Bose–Hubbard model on the body-centred cubic lattice at fixed chemical potential: moment bootstrap

Each site of the infinite body-centred cubic lattice holds any number of bosons, n = b†b. A site has 8 neighbours.
H = −Σ_⟨ij⟩ (b_i†b_j + h.c.) + 4 Σ n_i(n_i − 1) + 2 Σ n_i.
Bound e, the lowest energy per site over all particle numbers.

Bounds and proved ranges are rounded outwards (lower ends down, upper ends up). Gaps come from the rounded bounds.

For a first lower bound, dropping (b_i − b_j)†(b_i − b_j) ≥ 0 from every bond leaves 4n(n − 1) − 6n on each site. For n = 0, 1, 2, … this convex function starts 0, −6, −4, 6, so e ≥ −6.

Trial states give the upper bounds −3.020 from a mean-field product with ⟨n⟩ = 0.96 and |⟨b⟩| = 0.94; −3.031 from a product of clusters of 4 sites.

The bootstrap works with the moments of a large periodic lattice's ground state, which stays a ground state when averaged over the space group, complex conjugation and the global phase. Let 1 be a neighbour of site 0, and average over the choices. Then
e = 2⟨n⟩ + 4⟨b†²b²⟩ − 8⟨b₀†b₁⟩.
Minimizing this under constraints that the ground state obeys gives a lower bound. For any operators O, the matrix ⟨O†O′⟩ is positive (positivity), and ⟨[H, O]⟩ = 0 (stationarity). As no O can lower the energy, the matrix G(O, O′) = ½⟨O†[H, O′] + O′†[H, O]⟩ is positive too (stability). For example,
G(b, b) = −2⟨n⟩ − 8⟨b†²b²⟩ + 8⟨b₀†b₁⟩
G(b†, b†) = 2 + 18⟨n⟩ + 8⟨b†²b²⟩ − 8⟨b₀†b₁⟩
G(n, n) = 8⟨b₀†b₁⟩
G(b², b²) = −12⟨b†²b²⟩ − 16⟨b†³b³⟩ + 16⟨b₀†²b₀b₁⟩
G(b†b², b†b²) = −10⟨b†²b²⟩ − 26⟨b†³b³⟩ − 8⟨b†⁴b⁴⟩ + 16⟨b₀†²b₀b₁⟩ + 8⟨b₀†³b₀²b₁⟩
G(b†², b†²) = 24 + 144⟨n⟩ + 108⟨b†²b²⟩ + 16⟨b†³b³⟩ − 32⟨b₀†b₁⟩ − 16⟨b₀†²b₀b₁⟩
G(b, b†b²) = −10⟨b†²b²⟩ − 8⟨b†³b³⟩ + 8⟨b₀†²b₀b₁⟩

The first rung is positivity for the operators 1, b₀², b₀³, and b, b† and n on site 0 and its 8 neighbours. Later rungs add stationarity and stability, which grow with the moments in use, and these groups of operators with their adjoints (not counting any that the first rung has):
hops (16 operators): b_i†b_j, n_j on bonds at site 0
cubics (82 operators): b_i, n_i b_i, n_i b_j, b_i†b_j² on the hops' bonds
pairs (33 operators): b_i², b_i b_j there
quartics (49 operators): b_i†²b_i², b_i†²b_i b_j, n_i n_j there
integers: ⟨O†(n₀ − m)(n₀ − m − 1)O′⟩ is positive, for m = 0…3 and O of degree 2 or less
Each dual certificate is checked in interval arithmetic. Its residual is controlled by a priori bounds ⟨b†ᵏbᵏ⟩ ≤ 1.8, 1.8, 2.5, 3.9, … for k = 1, 2, …, which follow from G(bᵏ, bᵏ) ≥ 0.

Each row keeps the earlier constraints. Where there was a choice, the first column shows the gap that each candidate would leave, and the best was taken. Gaps to −3.031 are relative to the size of the best trial state's hopping energy, which is 7.11.
gap if added | added | moments | largest matrix | e ≥ | gap | seconds (other candidates excluded)
– | first rung | 11 | 10 | −6.251 | 45% | 0.03
– | stationarity and stability | 18 | 10 | −6.251 | 45% | 0.04
hops 8.1%, cubics 8.2%, pairs 45%, quartics 36%, integers 42% | hops | 87 | 26 | −3.605 | 8.1% | 0.1
cubics 4.3%, pairs 6.6%, quartics 4.3%, integers 8.1% | quartics | 215 | 75 | −3.334 | 4.3% | 0.7
cubics 3.4%, pairs 4.2%, integers 3.9% | cubics | 611 | 75 | −3.273 | 3.4% | 5
pairs 3.4%, integers 3.4% | pairs | 611 | 75 | −3.272 | 3.4% | 5
– | integers | 611 | 75 | −3.270 | 3.4% | 6
The last rung has 36 stationarity equations. Its gap is 7.3% without stability, 4.8% without hops, 4.3%* without quartics, 3.7% without cubics and still 3.4% without any one of pairs, integers or stationarity. An asterisk means that the solver stalled short of the optimum, and the entry is the best that was certified with those constraints or some of them.

Some optimal moments of the first and last rungs follow. They are uncertified, and quantities at an optimum use their unrounded values. Extremizing a moment on the last rung, with the energy held below the best trial state's, proves a range for it. A dash marks a first-rung moment that isn't in e, or a range that wasn't calculated.
moment | first rung | last rung | proved range
⟨n⟩ | 1.25 | 0.99 | 0.83 to 1.06
⟨b†²b²⟩ | 0.31 | 0.53 | 0.35 to 0.62
⟨b₀†b₁⟩ | 1.25 | 0.92 | 0.77 to 0.98
⟨n₀n₁⟩ | – | 0.906 | –
⟨b†³b³⟩ | – | 0.158 | –
At the last optimum, G(b, b†b²)² ≤ G(b, b) G(b†b², b†b²) reads 1.27² ≤ 1.15 × 2.97. The bounds leave open whether the density is exactly 1. Maximizing e under the same constraints, with no trial state, gives e ≤ 0.001. In all, −3.270 ≤ e ≤ −3.031. Fitted to the last rung's moments, the operator A ≈ b₀ + 0.41n₀b₀ − 0.15 Σ_j b_j + 0.012n₀ Σ_j b_j − 0.027 Σ_j n_j b_j has ⟨A†A⟩ = 0.000032 before rounding, against 0.99 for its first term alone, so its square is a nearly tight constraint.

With stationarity, stability, hops, quartics and cubics added, at other chemical potentials:
coefficient of Σ n | e ≥ | trial state's e | ⟨n⟩
6 | −0.47 | −0.36 | 0.21 to 0.46
4 | −1.58 | −1.39 | 0.52 to 0.77
0 | −5.53 | −5.23 | 1.11 to 1.33
−2 | −8.31 | −7.97 | 1.38 to 1.60